Three different atoms in a one-dimensional trap

Atoms A, B and C of masses 3, 1 and 6 move on a continuous line, each in a harmonic trap with ħ = ω = 1. Pairs repel by gδ(x − x′), with g(AB) = 2, g(AC) = 3 and g(BC) = 3. E is the lowest level of odd parity of the internal motion, without the centre of mass's ½.

Bounds are rounded outwards (lower ones down, upper ones up). Gaps come from the printed numbers.

In mass-scaled coordinates this is a plane oscillator, where a pair of reduced mass μ makes a δ line of strength γ = g√μ: 2√(3/4) = 1.7321 for AB, 3√2 = 4.2426 for AC and 3√(6/7) = 2.7775 for BC. Each ordering fills a wedge of angle φ, with cos²φ = (3/4) × 2/3² = 1/6 (65.91°) for BAC, cos²φ = (3/4) × (6/7)/1² = 9/14 (36.70°) for ABC and cos²φ = 2 × (6/7)/6² = 1/21 (77.40°) for ACB. Free levels are 2, 2, 4, 4, 4, 4, 6, 6, …, and hard cores on all three pairs give 1 + 180°/77.40° in ACB, so 2 ≤ E ≤ 3.326.

In the free states with (1, 0) and (0, 1) quanta along and across AB, √π V = 1.7321 × [[1, 0], [0, 0]] + 4.2426 × [[1/6, 0.3727], [0.3727, 5/6]] + 2.7775 × [[9/14, −0.4792], [−0.4792, 5/14]] ≈ [[4.225, 0.250], [0.250, 4.527]], with eigenvalues 4.084 and 4.668, so first order estimates 2 + 4.084/√π = 4.304, beyond even the hard-core value.

Weinstein weakens each line by letting it act on only n Hermite modes. With G their free resolvent, each negative eigenvalue of 1/γ + G(ε) is a level lifted above ε. Take ε = 2.94 and the mode x exp(−x²/2), which leaves 1.44 for the motion across. On one line G = Γ(−0.47)/2Γ(0.03) = −0.05434. Between lines whose directions differ by θ, √π G = Σⱼ C(2j, j) 4⁻ʲ cos²ʲ⁻¹θ (cos²θ − 2j sin²θ)/(2j + 2 − ε):
AB and AC, θ = 65.91°: √(1/6) × [−1/0.94 − (3/4)/1.06 − (19/96)/3.06 − (145/3456)/5.06 − 0.00823/7.06 + …], so the whole series gives G = −0.42512
AB and BC, θ = 36.70°: √(9/14) × [−1/0.94 − (1/28)/1.06 − (297/1568)/3.06 − (1215/6272)/5.06 − 0.161/7.06 + …], so G = −0.56769
AC and BC, θ = 180° − 77.40°: −√(1/21) × [−1/0.94 − (13/14)/1.06 − (79/1176)/3.06 − (85/21168)/5.06 − 0.000224/7.06 + …], so G = 0.24163.
On AB, AC and BC, 1/γ + G = [[0.57735 − 0.05434, −0.42512, −0.56769], [−0.42512, 0.23570 − 0.05434, 0.24163], [−0.56769, 0.24163, 0.36004 − 0.05434]], with eigenvalues −0.202, −0.0057 and 1.22. Of two free levels under 2.94, none can stay, so E ≥ 2.94. At 2.99, [[0.568, −0.421, −0.545], [−0.421, 0.227, 0.240], [−0.545, 0.240, 0.351]] lifts one of two, too few.

Rayleigh–Ritz with polynomials in each wedge's polar coordinates gives upper bounds. Gaps are relative to the shift from 2, about 0.955.
n | trial functions | lower | upper | gap | time
1 | 6 | 2.94 | 3.27 | 35% | 0.13 s
2 | 18 | 2.9535 | 2.9594 | 0.62% | 0.15 s
4 | 60 | 2.95437 | 2.95453 | 0.017% | 0.19 s
8 | 126 | 2.954490 | 2.954512 | 0.0023% | 0.28 s
16 | 270 | 2.9545080 | 2.9545117 | 0.00039% | 0.61 s
32 | 432 | 2.95451104 | 2.95451169 | 6.8×10⁻⁵% | 1.6 s
So 2.95451104 ≤ E ≤ 2.95451169. Eight modes give 2.527 without AB (whose trial ⟨V⟩ is 0.0004), 2.121 without AC (whose trial ⟨V⟩ is 0.169) and 2.346 without BC (whose trial ⟨V⟩ is 0.136).

The same methods enclose the other low levels of this symmetry.
level | free | bounds (lower at n = 8) | all cores hard
second | 2 | [3.151607, 3.151654] | 1 + 180°/65.91° ≈ 3.731 in BAC
third | 4 | [4.605770, 4.605783] | 3 + 180°/77.40° ≈ 5.326 in ACB
fourth | 4 | [4.896879, 4.896956] | 1 + 360°/77.40° ≈ 5.651 in ACB
fifth | 4 | [5.09373, 5.09391] | 3 + 180°/65.91° ≈ 5.731 in BAC
sixth | 4 | [5.194060, 5.194063] | 1 + 180°/36.70° ≈ 5.905 in ABC

Scaling all couplings:
g(AB), g(AC), g(BC) | lower at n = 16 | upper
0.2, 0.3, 0.3 | 2.2118004 | 2.2118005
1, 1.5, 1.5 | 2.7133334 | 2.7133350
4, 6, 6 | 3.1257596 | 3.1257655
20, 30, 30 | 3.2849242 | 3.2849329